Delsarte–Yudin bounds for 92 axes on ℝP⁴ with the Riesz repulsion 1/r^(3/2)

N = 92 undirected axes in ℝ⁵ act as classical particles. Two at an angle θ have the distance r = sin θ. The energy E sums 1/r^(3/2) over all 4186 pairs, and E₀ is its minimum.

Bounds are rounded outwards (lower ones down, upper ones up). Gaps come from the printed bounds.

With t = cos²θ, a pair has f(t) = 1/(1 − t)^(3/4). The zonal polynomials of ℝP⁴ are P₁ = (5t − 1)/4, P₂ = (21t² − 14t + 1)/8, P₃ = (429t³ − 495t² + 135t − 5)/64, P₄ = (2431t⁴ − 4004t³ + 2002t² − 308t + 7)/128, P₅ = (29393t⁵ − 62985t⁴ + 46410t³ − 13650t² + 1365t − 21)/512, … By the addition theorem, each structure factor S_k = 1 + (1/46) Σ_pairs P_k(t) is a sum of squares. For h = Σ c_k P_k,
E = 4232 c₀ − 46 h(1) + Σ_pairs (f − h) + 46 Σ_(k≥1) c_k S_k,
so E₀ ≥ 4232 c₀ − 46 h(1) if h ≤ f and c₁, c₂, … ≥ 0.

Where should h touch f? The uniform moments are ⟨t^j⟩ = 1/5, 3/35, 1/21, 1/33, 3/143, … If S₁ to S_m vanished, a particle's 91 partners would have Σ t^j = 92⟨t^j⟩ − 1 = 87/5, 241/35, 71/21, 59/33, 133/143, … up to j = m. Rule m, the Gauss or Radau quadrature for these sums, puts w partners at each root t of a polynomial. As f's derivatives are nonnegative, its Hermite interpolant there is an h ≤ f. Each has c_k ≥ 0, and proves E₀ ≥ 46 Σ w f. The last column is the rule's own 1 + Σ w P_(m+1)(t), which no real configuration can make negative. All entries are calculated from the unrounded t and w.
m | polynomial | t (w) | f(t) | lower bound | S_(m+1)
1 | 455t − 87 | 0.191 (91) | 1.173 | 4908 | −9.3
2 | t(609t − 241) | 0 (47.03), 0.396 (43.97) | 1.000, 1.459 | 5114.5 | −4.4
3 | 1617t² − 938t + 57 | 0.069 (65.84), 0.511 (25.16) | 1.055, 1.710 | 5174.9 | −1.3
4 | t(1881t² − 1290t + 145) | 0 (25.52), 0.142 (45.29), 0.544 (20.19) | 1.000, 1.121, 1.802 | 5184.06 | 2.0
At m = 5, 4719t³ − 825t² − 1035t + 85 has a root outside (0, 1). Rule 4 has S₆ = 2.8, S₇ = −1.9, S₈ = 2.3, S₉ = 0.82, S₁₀ = 1.4.

For an explicit h of degree 4, round the nodes to 0, 0.15, 0.15, 0.55, 0.55 (doubled where h is tangent). Calculated unrounded and shown to 5 decimals, f's divided differences are
order 0: 1, 1.12963, 1.12963, 1.82008, 1.82008
order 1: 0.86419, 0.99673, 1.72613, 3.03347
order 2: 0.88359, 1.82349, 3.26835
order 3: 1.70892, 3.61213
order 4: 3.46039
h = 1 + 0.86419t + 0.88359t(t − 0.15) + 1.70892t(t − 0.15)² + 3.46039t(t − 0.15)²(t − 0.55)
= 1 + 0.72728t + 1.01974t² − 1.23241t³ + 3.46039t⁴
= 1.27904 + 1.58095 P₁ + 1.2664 P₂ + 0.66641 P₃ + 0.1822 P₄.
Here f − h = t(t − 0.15)²(t − 0.55)² f⁽⁵⁾(ξ)/120 ≥ 0, h(1) = 4.975 and E₀ ≥ 5184.0.

Rule 4 violates S₇ ≥ 0. Linear programs go further, with h ≤ f proved in interval arithmetic.
degree | k > 4 held at S_k ≈ 0 | nearest shells t (w) with w ≥ 0.01, uncertified | lower bound | next S_k ≤ −0.002 (k ≤ 18) | seconds
7 | 7 | 0.024 (38.67), 0.179 (33.11), 0.55 (19.23) | 5184.79 | – | 0.03

The best of 1000 numerical descents has, numerically, 50 kinds of site, with t from 3×10⁻⁷ to 0.656. Its verified energy gives 5184.79 ≤ E₀ ≤ 5186.87. Random positions average 5488.0, so the correlation energy (the amount that the upper bound saves) is 301.1. Relative to the correlation energy, the gap is 93% at degree 1, 24% at 2, 4.0% at 3, 0.93% at 4 and 0.69% at 7.

Of the remaining gap of 2.08, Σ (f − h) supplies 72.1% (all shares are uncertified, and from unrounded values). Here the trial's pairs are assigned to the relaxed optimum's nearest shell in t:
r | partners, relaxed | partners, trial | share of gap
0.671 | 19.2 | 19.91 | 53.6%
0.906 | 33.1 | 27.04 | 13.8%
0.988 | 38.7 | 44.04 | 4.7%
The S_k supply 27.9%. Forbidding P_k at degree 7 adds the last column to the relative gap. A 0 means zero within the solvers' tolerance.
k | c_k | relaxed S_k | trial S_k | share of gap | loss
1 | 1.58 | 0 | 3.1×10⁻⁵ | 0.1% | 287%
2 | 1.27 | 0 | 0.00026 | 0.7% | 80%
3 | 0.668 | 0 | 0.0027 | 4.1% | 22%
4 | 0.186 | 0 | 0.028 | 11.7% | 2.4%
5 | 0 | 2.3 | 2.6 | 0% | 0
6 | 0 | 1.8 | 1.0 | 0% | 0
7 | 0.0108 | 0 | 0.47 | 11.3% | 0.24%

No slack term can exceed the gap, so a ground state has every r ≥ 0.3 (by interval bounds on the last f − h; the trial's least is 0.587) and S₁ ≤ 2.08/(46c₁) ≤ 0.029.